The Ga–P midpoint density in triplet GaP from energy bounds alone

GaP has a bond of 2.48 Å, with z pointing from Ga to P. Ĥ is the Coulomb Hamiltonian of 8 electrons (38 more are frozen) in 8 orbitals: 10σ² 11σ² 12σ² 5π² of Hartree–Fock (ROHF) in cc-pVTZ, and the 3 virtual combinations closest to the STO-3G space. Its rounded integrals define a finite-basis problem, not the continuum one. Energies are in mEh, with totals counted from E(ROHF) = −2264.009 Eh. The spin-averaged Fock levels are 10σ −711 (84% on P), 11σ −450 (69% on Ga), 12σ −279 (53% on Ga), 5π −152 (94% on P), 6π 128 (94% on Ga) and 13σ 294 (63% on Ga). Percentages are uncertified weights of orbitals on atoms and, below, of vectors in excitations i → a of the ROHF determinant (only the largest are listed).

ψ is the lowest of 584 ³A₂ states (in C₂v), and A is the Ga–P midpoint density, the density of all electrons halfway between those nuclei (in a₀⁻³). Operators are projected on these states. Enclose ⟨A⟩ in ψ from the concavity of the lowest energy of Ĥ + λA, using a sharp floor under the second level and these trial states, found anew at each λ in fixed orbitals: configuration interaction truncated by excitation rank. Bounds are rounded outwards. Widths are taken from the printed bounds; other table entries, intermediate steps and diagnostics use unrounded values.

As exceptions, the worked example's bounds on ⟨A⟩, its δ, each λ* and ratios quoted in the text come from the printed numbers. The Ritz bound U is rounded up, and Temple's L down.

Shell by shell, ROHF gives 0.00343 (frozen electrons) + 2×0.01275 (10σ) + 2×0.00961 (11σ) + 2×0.01357 (12σ) ≈ 0.0753. A's spectrum lies between A₋ = 0.0034 and A₊ = 0.0789. With ψ as a trial state, the lowest ³A₂ level of Ĥ + λ(A − 0.075) obeys E₀(λ) ≤ E₀(0) + λ(⟨A⟩ − 0.075). So ⟨A⟩ is enclosed by a Ritz bound U ≥ E₀(0) and Temple's L = E − σ²/(β − E) ≤ E₀(±λ), where E and σ are a trial state's mean energy and spread. β is the second level (at λ = 0, 86% 12σ² → 5π 6π) rounded down, and is proved by an untimed Cholesky factorization after lifting the lowest state. λ is in mEh per a₀⁻³.

CISDT (280 functions) has U = −37.61. At λ = 2000, L = −39.313 − 31.355²/(68 + 39.313) ≈ −48.48, so ⟨A⟩ ≥ 0.075 + (−48.48 + 37.61)/2000 ≈ 0.0695. At λ = −5000, L = −40.865 − 28.157²/(209 + 40.865) ≈ −44.04, so ⟨A⟩ ≤ 0.075 + (−37.61 + 44.04)/5000 ≈ 0.0763.
λ | E | σ | β | L | ⟨A⟩
−20000 | −76.90 | 21.2 | 211 | −78.47 | ≤ 0.0771
−10000 | −50.13 | 25.5 | 217 | −52.57 | ≤ 0.0765
−5000 | −40.86 | 28.2 | 209 | −44.04 | ≤ 0.0763
−2000 | −37.89 | 29.7 | 191 | −41.76 | ≤ 0.0771
−1000 | −37.55 | 30.2 | 167 | −42.01 | ≤ 0.0794
0 | −37.62 | 30.7 | 138 | −42.97 | –
500 | −37.83 | 30.9 | 122 | −43.79 | ≥ 0.0626
1000 | −38.17 | 31.0 | 105 | −44.91 | ≥ 0.0677
2000 | −39.31 | 31.4 | 68 | −48.48 | ≥ 0.0695
5000 | −51.88 | 96.1 | −61 | none | –
10000 | −326.28 | 99.3 | −337 | none | –

Summed over excited states, the uncertified curvature −E₀″(0) is χ = 2×0.00236²/232 (77% 5π → 6π) + 2×0.00415²/407 (77% 12σ → 13σ) + 2×0.00349²/507 (33% 11σ → 13σ) + 2×0.00421²/759 (28% 12σ² → 13σ²) + … ≈ 4.90×10⁻⁷. If the uncertainty δ = U − L(0) = 5.36 and χ stayed constant, ±λ would give a width of 2δ/λ + χλ, which is least, 0.0046, at λ* = √(10.72/(4.90×10⁻⁷)) ≈ 4700. At the two best λ, though, E − L is 9.2 and 3.2. Of the actual 0.0068, rounding aside, about 71% comes from the errors of L, 22% from curvature and the rest from the error of U. Upper bounds E cannot replace L: doing so at λ = ±100 would claim [0.074676, 0.074725], and miss the true 0.074655.

For each trial space, trying round λ in a range set by λ*, the excitation gap and A's spread, and with the width in units of 0.000637, the distance from ROHF's 0.075292 to the uncertified true 0.074655:
trial | dimension | ms each | δ | λ* | best λ tried | lower | upper | width
ROHF | 1 | <0.1 | 200 | 29000 | 2000, −20000 | A₋ | A₊ | 120
CIS | 12 | 0.1 | 190 | 28000 | 2000, −20000 | A₋ | A₊ | 120
CISD | 91 | 0.3 | 10 | 6400 | 2000, −5000 | 0.064 | 0.078 | 22
CISDT | 280 | 2 | 5.4 | 4700 | 2000, −5000 | 0.0695 | 0.0763 | 11
CISDTQ | 496 | 7 | 0.088 | 600 | ±500 | 0.07431 | 0.07492 | 0.96
CISDTQ5 | 580 | 11 | 0.0017 | 83 | ±100 | 0.074613 | 0.074697 | 0.13

From CISDT to CISDTQ5, δ shrinks 3200-fold and the width 81-fold. The ROHF value, 0.0752919, is first excluded by CISDTQ, and CISDTQ5 proves that correlation in this space lowers ⟨A⟩ by 0.000594 to 0.000679 a₀⁻³. Of the uncertified shift, −0.00064, changes of occupation (chiefly 10σ −0.010, 11σ −0.047, 12σ −0.045, 6π +0.073 and 13σ +0.032) supply −0.00113. The other 0.00049 is off-diagonal, A_pq times the density matrix, with its largest terms from 11σ–12σ (2×0.0114×0.0248 ≈ 0.00057), 11σ–13σ (2×0.00412×0.0273 ≈ 0.00022) and 10σ–11σ (2×0.0111×(−0.00975) ≈ −0.00022).

Varying Ga–P, with new orbitals but λ kept near its best value above, CISDTQ5 gives:
Ga–P | ROHF value | β − U | δ | λ | lower | upper
2.20 Å | 0.11015 | 177 | 0.0027 | ±200 | 0.109358 | 0.109435
2.48 Å | 0.07529 | 176 | 0.0017 | ±100 | 0.074613 | 0.074697
2.90 Å | 0.04357 | 165 | 0.00054 | ±50 | 0.043220 | 0.043266
3.30 Å | 0.02619 | 144 | 0.00016 | ±50 | 0.026123 | 0.026143
4.00 Å | 0.01166 | 95 | 3.7×10⁻⁵ | ±50 | 0.0115262 | 0.0115311

So ⟨A⟩ falls at each step from 2.20 Å to 4.00 Å.